Sturmian bounds for Li₂H₁₀¹⁵⁺ as a bicapped pentagonal antiprism

Nuclei 1–5 (charge 1) are at height z = 0.4, 0.85 from the z axis, at azimuths 0°, 72°, …, 288°; nuclei 6–10 (charge 1) are at height z = −0.4, 0.85 from the z axis, at azimuths 36°, 108°, …, 324°; nucleus 11 (charge 3) is at (0,0,1); nucleus 12 (charge 3) is at (0,0,−1). They are held fixed. An electron in ℝ³, at distances r₁, …, r₁₂ from them, has H = −½Δ − 1/r₁ − … − 1/r₁₀ − 3/r₁₁ − 3/r₁₂ in atomic units. We enclose its ground energy E.

Bounds are rounded outwards (lower ones down, upper ones up), and the ratios Mv/v up for E's lower bound and down for its upper one. Gaps and percentages of −E come from the printed bounds.

The point group D₅d makes the sites within {1–10} and {11,12} equivalent. The table gives the distances Rᵢⱼ, the potential of the other charges Zⱼ, and ⟨H⟩ (rounded up) in each nucleus's own 1s orbital. Distances, overlaps and matrices are shown rounded, but used unrounded.
site | to 1–10 | to 11,12 | Σ Zⱼ/Rᵢⱼ | 1s energy
1 | 0.957 (×2), 0.999 (×2), 1.59 (×2), 1.62 (×2), 1.88 | 1.04, 1.64 | 11.8 | −9.97
11 | 1.04 (×5), 1.64 (×5) | 2 | 9.36 | −13.8
Site 11 gives E ≤ −13.8, and merging all 16 units of charge gives E ≥ −128.

In the inner product of −½Δ + k²/2, k/rᵢ = Σₙ Pᵢₙ/n, where Pᵢₙ projects on the n² Sturmians of shell n about site i (hydrogen orbitals, all with exponent k). So H ≥ −k²/2 exactly when K = Σ ZᵢPᵢₙ/n is at most k (Birman–Schwinger). Past shell N, replacing 1/n by 1/(N+1) raises K and gives a lower bound on E, while replacing it by 0 gives an upper bound. As Σₙ Pᵢₙ = 1, either leaves a finite matrix.

For N = 1, K ≤ 8 + ½Σ ZᵢPᵢ₁, and that sum's nonzero eigenvalues are those of Mᵢⱼ = S(Rᵢⱼ)Zⱼ, with the overlap S(R) = (1+kR)e^(−kR). For a positive v, the top one lies between the least and greatest (Mv)ᵢ/vᵢ (Collatz–Wielandt). At k = 9.6, S(0.957) = 0.0010, S(0.999) = 0.00072, S(1.04) = 0.00050 and the rest are under 0.0005. With v = 1 the greatest ratio is 3.003. So K ≤ 8 + 3.003/2 ≤ 9.6, and E ≥ −46.08.
For the upper bound, K ≥ Σ ZᵢPᵢ₁. At k = 3.3, S(0.957) = 0.177, S(0.999) = 0.159, S(1.04) = 0.143, S(1.59) = 0.033, S(1.62) = 0.031, S(1.64) = 0.029, S(1.88) = 0.015 and S(2) = 0.010. Here are M, with its columns summed over equivalent sites, and a v:
M | 1–10 | 11,12 | v | Mv/v
1 | 1.812 | 0.516 | 1 | 3.359
11 | 0.859 | 3.031 | 3 | 3.317
So K reaches 3.317 ≥ 3.3, and E ≤ −5.445.

More shells, with k tuned, give these bounds in interval arithmetic. Only functions invariant under D₅d are needed, as the ground state is positive.
N | functions | tail 16/(N+1) | lower | upper | gap/(−E) | time
1 | 2 | 8 | −45.2 | −5.4 | 268% | 30 ms
2 | 7 | 16/3 | −26.9 | −8.0 | 127% | 30 ms
3 | 16 | 4 | −19.8 | −10.8 | 61% | 30 ms
4 | 30 | 16/5 | −16.7 | −13.0 | 25% | 30 ms
6 | 78 | 16/7 | −15.15 | −14.52 | 4.2% | 40 ms
8 | 162 | 16/9 | −14.97 | −14.72 | 1.7% | 70 ms
12 | 473 | 16/13 | −14.891 | −14.816 | 0.51% | 0.5 s
16 | 1040 | 16/17 | −14.875 | −14.842 | 0.22% | 2.4 s
20 | 1940 | 16/21 | −14.869 | −14.850 | 0.13% | 9.4 s
From N = 12 to 20 the gap falls like N^−2.7. The upper bound passes site 11's −13.8 by N = 6. An uncertified Ritz calculation in 570 Gaussians gives −14.861.

A cut only misprices the weight beyond it. Here, uncertified, are the N = 20 trial state's weights ⟨Pᵢₙ⟩ in percent, the Gaussians' ⟨1/rᵢ⟩ = −∂E/∂Zᵢ, and the same derivative of the N = 2 lower bound.
site | n=1 | 2 | 3 | 4 | 5 | 6 | n>6 | ⟨1/rᵢ⟩ | at N=2
1 | 2.5 | 11.3 | 25.0 | 28.0 | 17.1 | 8.1 | 8.0 | 0.942 | 2.44
11 | 20.5 | 15.3 | 14.5 | 14.6 | 12.7 | 9.7 | 12.7 | 1.38 | 4.88
So ⟨−½Δ⟩ ≈ −14.86 + 10×0.942 + 6×1.38 ≈ 2.8. Cutting only some sites from 12 shells to 2 drops the lower bound from −14.90 to −21.90 for {1–10} (47% of −E) and −16.70 for {11,12} (12%).

Changing the charge of {1–10}, at N = 12:
charge | E
0.25 | [−8.22, −8.11]
0.5 | [−10.360, −10.261]
0.75 | [−12.584, −12.495]
1 | [−14.891, −14.816]
1.25 | [−17.277, −17.217]
1.5 | [−19.734, −19.683]
E is concave in it, with slope −10⟨1/r₁⟩. So the chords from 1 to 0.75 and 1.5 prove 0.89 ≤ ⟨1/r₁⟩ ≤ 0.984.